Young-diagram inequalities for an SU(3) strip with five sites, one triangle and one pendant site per cell

For each n ∈ ℤ, the sites aₙ, bₙ, cₙ, dₙ and fₙ have three states (colours), P swaps two sites, and

H = Σₙ [P(aₙ, bₙ) + P(aₙ, cₙ) + P(bₙ, cₙ) + P(bₙ, fₙ) + P(fₙ, bₙ₊₁) + P(cₙ, dₙ)].

Bound the ground-state energy per cell, e, in exact rationals.

Bounds and percentage ranges are rounded outwards (lower ends down, upper ends up), but values after ≈ are rounded to the nearest. The gap and percentages come from the printed bounds.

Averaged over n, let x = ⟨P(aₙ, bₙ)⟩, y = ⟨P(aₙ, cₙ)⟩, z = ⟨P(bₙ, cₙ)⟩, u = ⟨P(bₙ, fₙ) + P(fₙ, bₙ₊₁)⟩/2 and v = ⟨P(cₙ, dₙ)⟩, so that e = x + y + z + 2u + v. A block here is two groups of sites, with one coupling inside each and one between them. The sum P(A) of all swaps in a group equals Σ(column − row) over the boxes of its Young diagram, which has at most three rows and is written by row lengths. The swaps across are P(A; B) = P(A ∪ B) − P(A) − P(B), and α⊗β → γ gives the diagrams of A, B and A ∪ B. A block's lowest level, averaged over its images under the lattice's symmetries, is a linear inequality on the means, and a linear program combines these.

Single bonds give x ≥ −1, y ≥ −1, z ≥ −1, u ≥ −1 and v ≥ −1, so e ≥ −1 − 1 − 1 − 2 − 1 = −6. Such blocks of three gain nothing in x, y, z, u and v alone.

Blocks of four sites:
- P(f₁, a₂, f₂; b₂) is least for [21]⊗[1] → [211], at −2 − 0 = −2, so x + 2u ≥ −2 (the last optimum had −3).
- P(a₁, b₁, d₁; c₁) is least for [21]⊗[1] → [211], at −2 − 0 = −2, so y + z + v ≥ −2 (was −3).
Then e = (x + 2u) + (y + z + v) ≥ −2 − 2 = −4. An optimal point is x = −2/3, y = −1, z = −2/3, u = −2/3, v = −1/3. Such blocks of five or six gain nothing in x, y, z, u and v alone.

All two-group blocks of up to six among seven consecutive sites (ordered a₁, b₁, c₁, d₁, f₁, a₂, …), with 23 unknowns, stay at −4.

From above, take products of antisymmetrized blocks. A swap is −1 inside one, and between blocks its mean is the chance of equal colours. Periods of 1 and 2 cells were searched.
- Single sites, repeated every cell: give colour 1 to a₁, d₁, f₁, colour 2 to b₁ and colour 3 to c₁. Then x = 0, y = 0, z = 0, u = 0 and v = 0, so e ≤ 0.
- Pairs, repeated every cell: antisymmetrize a₁b₁ in colours {1, 2} and c₁d₁ in colours {1, 3}; give colour 3 to f₁. Then x = −1, y = 1/4, z = 1/4, u = 0 and v = −1, so e ≤ −3/2 = −1.5.
- Up to three sites, repeated every two cells: antisymmetrize a₁b₁c₁ in a singlet, f₁b₂f₂ in a singlet and a₂c₂d₂ in a singlet; give colour 1 to d₁. Then x = (−1 + 1/3)/2 = −1/3, y = −1, z = (−1 + 1/3)/2 = −1/3, u = (−2×1 + 2×1/3)/4 = −1/3 and v = (1/3 − 1)/2 = −1/3, so e ≤ −8/3 ≈ −2.6667.

Numerically, weighted clusters of 9 sites certify e ≥ −3.557 (0.4 s for the best cluster tried), and a matrix-product state of bond dimension 32 certifies e ≤ −3.308 (3 s). The gap between the rational bounds −4 and −8/3 is 1.333, about 25% of the best upper bound's depth below the infinite-temperature energy of 2. By the numerical bounds, the rational lower bound's own error is 33 to 52% of that gap.

The matrix-product state has x = −0.594, y = −0.901, z = −0.330, u = −0.427 and v = −0.628 (uncertified). Its excess over −4, which includes its own error, is the sum of each inequality's slack times its multiplier:

inequality | slack | multiplier | product
x + 2u ≥ −2 | 0.552 | 1 | 0.552
y + z + v ≥ −2 | 0.141 | 1 | 0.141

These products, from the rounded means, add up to 0.693.